Stark shift of SO₂ at 100 kV/cm

Treat SO₂ as a rigid rotor with principal axes a, b and c, ignoring nuclear spin. Its calculated dipole (B3LYP/def2-TZVPPD) is 1.71 D along the b axis. With no angular momentum about the field, a state is a function of the field's direction n = (x, y, z) in the frame (a, b, c). In GHz, with its rounded rotational constants, a coupling of 0.5034 per D·kV/cm and L = −i n×∇ on the unit sphere,

H = 59.2 L_x² + 10.3 L_y² + 8.77 L_z² − 86.1y.

Bound its lowest eigenvalue E, and how well 100 kV/cm orients the dipole. All claims are about this model, not about experiment.

Bounds, including derived ones and any figure marked "at least", are rounded outwards (lower ones down, upper ones up). Gaps and percentages come from the printed bounds.

The field term alone gives E ≥ −86.1. To use the kinetic energy, take Barta's bound E ≥ min Hψ/ψ with ψ = exp(k·n). The linear part of this local energy is (67.97k_y − 86.1)y, when k_x = k_z = 0, and the rest is −59.2(n×k)_x² − 10.3(n×k)_y² − 8.77(n×k)_z². Cancelling the linear part, with k ≈ (0, 1.27, 0), proves E ≥ −95.0, worse than before. The better choice k = (0, 0.7, 0) has

Hψ/ψ ≈ −38.52y − 4.3x² − 29.01z².

Add 29.1(x² + y² + z² − 1), which is zero, and complete the squares:

24.8x² + 29.1(y − 0.6619)² + 0.092z² − 41.85.

Done in exact fractions, this gives E ≥ −41.9.

From above, k = (0, 1, 0) has |⟨n⟩| = coth 2|k| − 1/(2|k|) = 0.53731, with |k| = 1.0000, and energy (0.53731/1.0000)(33.985·1² − 86.1·1). Hence E ≤ −28.0.

For a convergent ladder, keep the spherical harmonics up to J, and within the rest replace the field term by its minimum, −86.1. That lowers H and leaves only shell J + 1 coupled; higher shells lie above 8.77(J + 2)(J + 3) − 86.1. At J = 0 the coupled levels solve E = −86.1²/[3(−18.13 − E)], the rest of shell 1 lies at −67.03 and −16.60, and the bound is the least of all these.

J | lower | Ritz (upper) | gap/|E| | time
0 | −68 | 0 | 234% | 6 ms
1 | −42 | −26 | 55% | 5 ms
2 | −29.19 | −28.84 | 1.2% | 6 ms
3 | −29.0309 | −29.0221 | 0.030% | 6 ms
4 | −29.02795 | −29.02781 | 0.00048% | 6 ms
5 | −29.027913 | −29.027911 | 6.9×10⁻⁶% | 9 ms

So the exponentials miss E by 44% from below and 3.5% from above, and the ladder passes them at J = 2 and J = 2. Second-order perturbation theory, −(86.1²/67.97)/3 = −36.36, is too low by at least 7.3. Harmonic libration about the field, with quanta 38.86 and 101.0, gives half their sum less 86.1, or −16.17, too high by at least 12.

E is concave in the field, and its slope against the relative field is −86.1⟨cos⟩, for the angle between dipole and field. At 99 and 101 kV/cm it is at least −28.5448 and −29.5134, against at most −29.0279 midway. So (−28.5448 + 29.0279)/0.01 ≤ 86.1⟨cos⟩ ≤ (−29.0279 + 29.5134)/0.01, and for SO₂ ⟨cos⟩ lies in [0.5610, 0.5639]. The next eigenvalue of this H, 19.07 above E without a field, lies in [2.921445, 2.921464] by the last row's matrices, which is 31.9493 to 31.9494 above it.

Gaps and ratios use the printed bounds unless stated. Intermediate decimals and uncertified values are each rounded from full precision, but the libration estimate uses the printed ones. The comparisons with E use the table's best bounds, which are tighter than the worked exponentials'.